16 bosons with Coulomb and harmonic forces in 2D

In the 2D continuum (ħ = 1), 16 bosons have H = Σ pᵢ²/2 + Σ (−1/rᵢⱼ + rᵢⱼ²/10), with 120 pairs. Bound the lowest energy E at zero total momentum.

Final and intermediate bounds are rounded outwards (lower ones down, upper ones up), with their coefficients rounded in the safe direction. Gaps come from the printed numbers.

1. Hall and Post's identity. At zero total momentum Σ pᵢ² = Σ (pᵢ − pⱼ)²/16, so H is 1/8 of a sum over pairs of h = −∇² − 8/r + 0.8r².

2. A Coulomb envelope. Positive powers of r are convex in 1/r, so they lie above their tangents, and −∇² − g/r ≥ −g²/(2ℓ + 1)² at angular momentum ℓ.
Touching at r = 0.06, h ≥ −∇² + 0.00864 − 8.0003456/r ≥ 0.00864 − 8.0003456²/1 ≥ −64.00.
So E ≥ 15(−64.00) = −960.

3. Local energies. If φu > 0 and Q = r(h − ε)(φu)/φ ≥ 0, then h ≥ ε at that angular momentum, by Barta's inequality. The polynomial u is the series solution of Q = 0, cut off and rounded down.
ε = −85, φ = exp(−8.1r − 0.22r²): Q = −ru″ − (1 − 16.2r − 0.88r²)u′ + (0.1 + 20.27r − 7.128r² + 0.6064r³)u.
Then u = 1 + 0.1r gives Q ≥ 21.9r − 5.02r² − 0.107r³ + 0.0606r⁴ ≥ r(r − 5.9)²(0.608 + 0.0606r), term by term.
ε = −76, φ = exp(−8.1r − 0.22r²): Q = −ru″ − (1 − 16.2r − 0.88r²)u′ + (0.1 + 11.27r − 7.128r² + 0.6064r³)u.
Then u = 1 + 0.1r + 3.2r² + 10r³ gives Q ≥ 0.1r + 8.08r² + 528r³ + 116r⁴ − 69.4r⁵ + 6.06r⁶ ≥ r³(r − 6.68)²(11.56 + 6.06r), term by term.
ε = −66.8, φ = exp(−8.1r − 0.22r²): Q = −ru″ − (1 − 16.2r − 0.88r²)u′ + (0.1 + 2.07r − 7.128r² + 0.6064r³)u.
Then u = 1 + 0.1r + 0.925r² + 2.58r³ + 8.06r⁴ + 21.1r⁵ + 48.2r⁶ gives Q ≥ 0.0095r² + 0.1223r³ + 1.213r⁴ + 3.236r⁵ + 4770r⁶ + 208.7r⁷ − 330.8r⁸ + 29.22r⁹ ≥ r⁶(r − 7.22)²(91.13 + 29.22r), term by term.
The first polynomial gives E ≥ 15(−85) = −1275, and the last E ≥ 15(−66.8) = −1002.

4. A trial state. With all 16 in exp(−r²/2), the relative motion has the oscillator energy 15, half of it kinetic, and Σ⟨1/rᵢⱼ⟩ = 120·√(π/2) ≥ 150.39 and Σ⟨rᵢⱼ²⟩ = 120·2 = 240.

5. The upper bound. Stretching that state by t gives ⟨H⟩ ≤ 15/(2t²) − 150.39/t + 24t². At t = 0.1, E ≤ −753.6.

Result: −960 ≤ E ≤ −753.6. Relative to the trial state's kinetic energy, (15/2)/0.1² = 750, the gaps are 27.5% (Coulomb envelope), 69.5% (first polynomial) and 33.1% (last polynomial). The pair's numerical solution, which guided each ε, would give −959.7 (uncertified).

Second case. 16 bosons have H = Σ pᵢ²/2 + Σ (−1/rᵢⱼ + rᵢⱼ²/2), with 120 pairs.

1. Hall and Post's identity. At zero total momentum Σ pᵢ² = Σ (pᵢ − pⱼ)²/16, so H is 1/8 of a sum over pairs of h = −∇² − 8/r + 4r².

2. A Coulomb envelope.
Touching at r = 0.06, h ≥ −∇² + 0.0432 − 8.001728/r ≥ 0.0432 − 8.001728²/1 ≥ −63.99.
So E ≥ 15(−63.99) ≥ −959.9.

3. Local energies.
ε = −85, φ = exp(−8.1r − 0.5r²): Q = −ru″ − (1 − 16.2r − 2r²)u′ + (0.1 + 21.39r − 16.2r² + 3r³)u.
Then u = 1 + 0.1r gives Q ≥ 23.0r − 13.9r² + 1.38r³ + 0.3r⁴ ≥ r(r − 2.7)²(3 + 0.3r), term by term.
ε = −73, φ = exp(−8.1r − 0.5r²): Q = −ru″ − (1 − 16.2r − 2r²)u′ + (0.1 + 9.39r − 16.2r² + 3r³)u.
Then u = 1 + 0.1r + 2.7r² gives Q ≥ 0.22r + 72.6r² + 37.5r³ − 43.5r⁴ + 8.1r⁵ ≥ r²(r − 3.1)²(6.72 + 8.1r), term by term.
ε = −66.1, φ = exp(−8.1r − 0.5r²): Q = −ru″ − (1 − 16.2r − 2r²)u′ + (0.1 + 2.49r − 16.2r² + 3r³)u.
Then u = 1 + 0.1r + r² + 1.8r³ gives Q ≥ 0.12r + 0.549r² + 95.5r³ − 0.618r⁴ − 26.2r⁵ + 5.4r⁶ ≥ r³(r − 3.25)²(8.9 + 5.4r), term by term.
ε = −64.03, φ = exp(−8.1r − 0.5r²): Q = −ru″ − (1 − 16.2r − 2r²)u′ + (0.1 + 0.42r − 16.2r² + 3r³)u.
Then u = 1 + 0.1r + 0.51r² + 0.068r³ + 0.43r⁴ gives Q ≥ 0.01r + 0.005r² + 0.0658r³ + 20.3r⁴ + 4.04r⁵ − 6.77r⁶ + 1.29r⁷ ≥ r⁴(r − 3.2)²(1.48 + 1.29r), term by term.
The first polynomial gives E ≥ 15(−85) = −1275, and the last E ≥ 15(−64.03) ≥ −960.5.

4. A trial state. As in the last case.

5. The upper bound. Stretching that state by t gives ⟨H⟩ ≤ 15/(2t²) − 150.39/t + 120t². At t = 0.1, E ≤ −752.7.

Result: −959.9 ≤ E ≤ −752.7. Relative to the trial state's kinetic energy, (15/2)/0.1² = 750, the gaps are 27.6% (Coulomb envelope), 69.6% (first polynomial) and 27.7% (last polynomial). The pair's numerical solution would give −958.6 (uncertified).